An electron in a hard sphere with a cubic field

In atomic units and without spin, H = ½p² − 20(x⁴ + y⁴ + z⁴ − 3x²y² − 3y²z² − 3z²x²) in the continuum ball r < 1, with ψ = 0 at its wall. Enclose E, the lowest level with L_z ≡ 0 mod 4, odd parity in y and odd parity in z. Levels are counted within that sector.

Bounds are rounded outwards (lower ones and floors down, upper ones up). Gaps come from the printed numbers.

Split off U = −20(x⁴ + y⁴ + z⁴ − 3x²y² − 3y²z² − 3z²x²), which is at least −20 in the ball. The rest separates, and local energies bound its first levels:
level | orbital (m) | at least | with U = −20
1 | 6h (4) | 43.76 | 23.76
2 | 8k (4) | 67.94 | 47.94
3 | 7h (4) | 84.06 | 64.06
4 | 10m (4) | 96.82 | 76.82

Try f = r⁵(1 − r)Y(5, 4), where Y(ℓ, m) are normalized spherical harmonics with Condon–Shortley signs, taken real and going as sin mφ.
  (x⁴ + y⁴ + z⁴ − 3x²y² − 3y²z² − 3z²x²)Y(5, 4) = r⁴[−(2/13)Y(5, 4) − (0.18100)Y(7, 4) + (5√29393/4199)Y(9, 8) + (0.13100)Y(9, 4)], and ⟨r⁴⟩ = 455/969.
With ⟨½p²⟩ = 105/2, E ≤ 52.5 + 1.4448 ≤ 53.95, and the variance is 1754. Temple's bound E ≥ ⟨H⟩ − variance/(ρ − ⟨H⟩) needs a floor ρ under level 2 but above ⟨H⟩, and 47.94 is too low.

To raise it, replace U by sU − 20(1 − s), so that every level rises with s. A floor ρ for one level then stays valid at larger s. There, each negative root of (H − ρ)v = μ(H − ρ)²v in a basis gives a floor ρ + 1/μ for one of the levels below (Lehmann). With 100 polynomials, and each s chosen beforehand from their Ritz values:
s | floor used | new floors, from level 1 | seconds, given the matrices
0.6 | 76.82 for level 4 | 36.33, 60.55, 76.49 | 0.006
1 | 76.49 for level 3 | 44.64, 68.92 | 0.004
With ρ = 68.92 as the floor for level 2, the single function f gives about 53.945 − 1754/14.98, so E ≥ −64. Two orthogonal functions, each normalized, do better:
function | row of H | row of H² | coefficient
r⁵(1 − r)Y(5, 4) | 53.945, 25.331 | 4664.41, 8386.39 | 10
r⁵(1 − r)(r − 13/16)Y(5, 4) | 25.331, 116.500 | 8386.39, 29199.34 | −3
That mixture has ⟨H⟩ ≈ 4923.14/109 ≈ 45.166, ⟨H²⟩ ≈ 226051.66/109 ≈ 2073.87 and variance 33.9, so 43.7 ≤ E ≤ 45.2.

Lehmann's lower bound is Temple's for the best mixture. Here it and Ritz's upper bound use polynomials in r, x, y and z that vanish at the wall, and Δ ≈ 24.3 is the distance to level 2.
degree | functions | Lehmann from 47.94 | Lehmann from 68.92 | Ritz | gap/Δ | seconds, given the matrices
6 | 1 | no bound | −64 | 54 | 4.9 | 0.003
7 | 2 | 33 | 43.8 | 45.0 | 0.049 | 0.003
8 | 4 | 42.7 | 44.53 | 44.76 | 0.0095 | 0.003
9 | 6 | 43.4 | 44.56 | 44.72 | 0.0066 | 0.003
10 | 10 | 43.81 | 44.602 | 44.677 | 0.0031 | 0.004
12 | 20 | 44.6399 | 44.64927 | 44.64985 | 2.4e-5 | 0.004
14 | 35 | 44.6476 | 44.64944 | 44.64967 | 9.5e-6 | 0.005
16 | 56 | 44.649624 | 44.6496363 | 44.6496380 | 7.0e-8 | 0.004

The best function has ⟨x⁴ + y⁴ + z⁴ − 3x²y² − 3y²z² − 3z²x²⟩ ≈ −0.0369 (f has −0.0722), and its largest weights are 0.9957 on Y(5, 4), 0.0030 on Y(7, 4), 8.9e-4 on Y(9, 8), 3.7e-4 on Y(9, 4) and 2.9e-6 on Y(11, 8) (uncertified).

Scaling the applied field:
factor | steps in s | level 2's floor before | after | lower | upper
0.1 | 0 | 65.94 | 65.94 | 43.8668 | 43.8669
0.3 | 1 | 61.94 | 68.25 | 44.0608 | 44.0609
0.7 | 1 | 53.94 | 68.64 | 44.4146 | 44.4147
1 | 2 | 47.94 | 68.92 | 44.6496 | 44.6497
1.3 | 2 | 41.94 | 69.18 | 44.8578 | 44.8579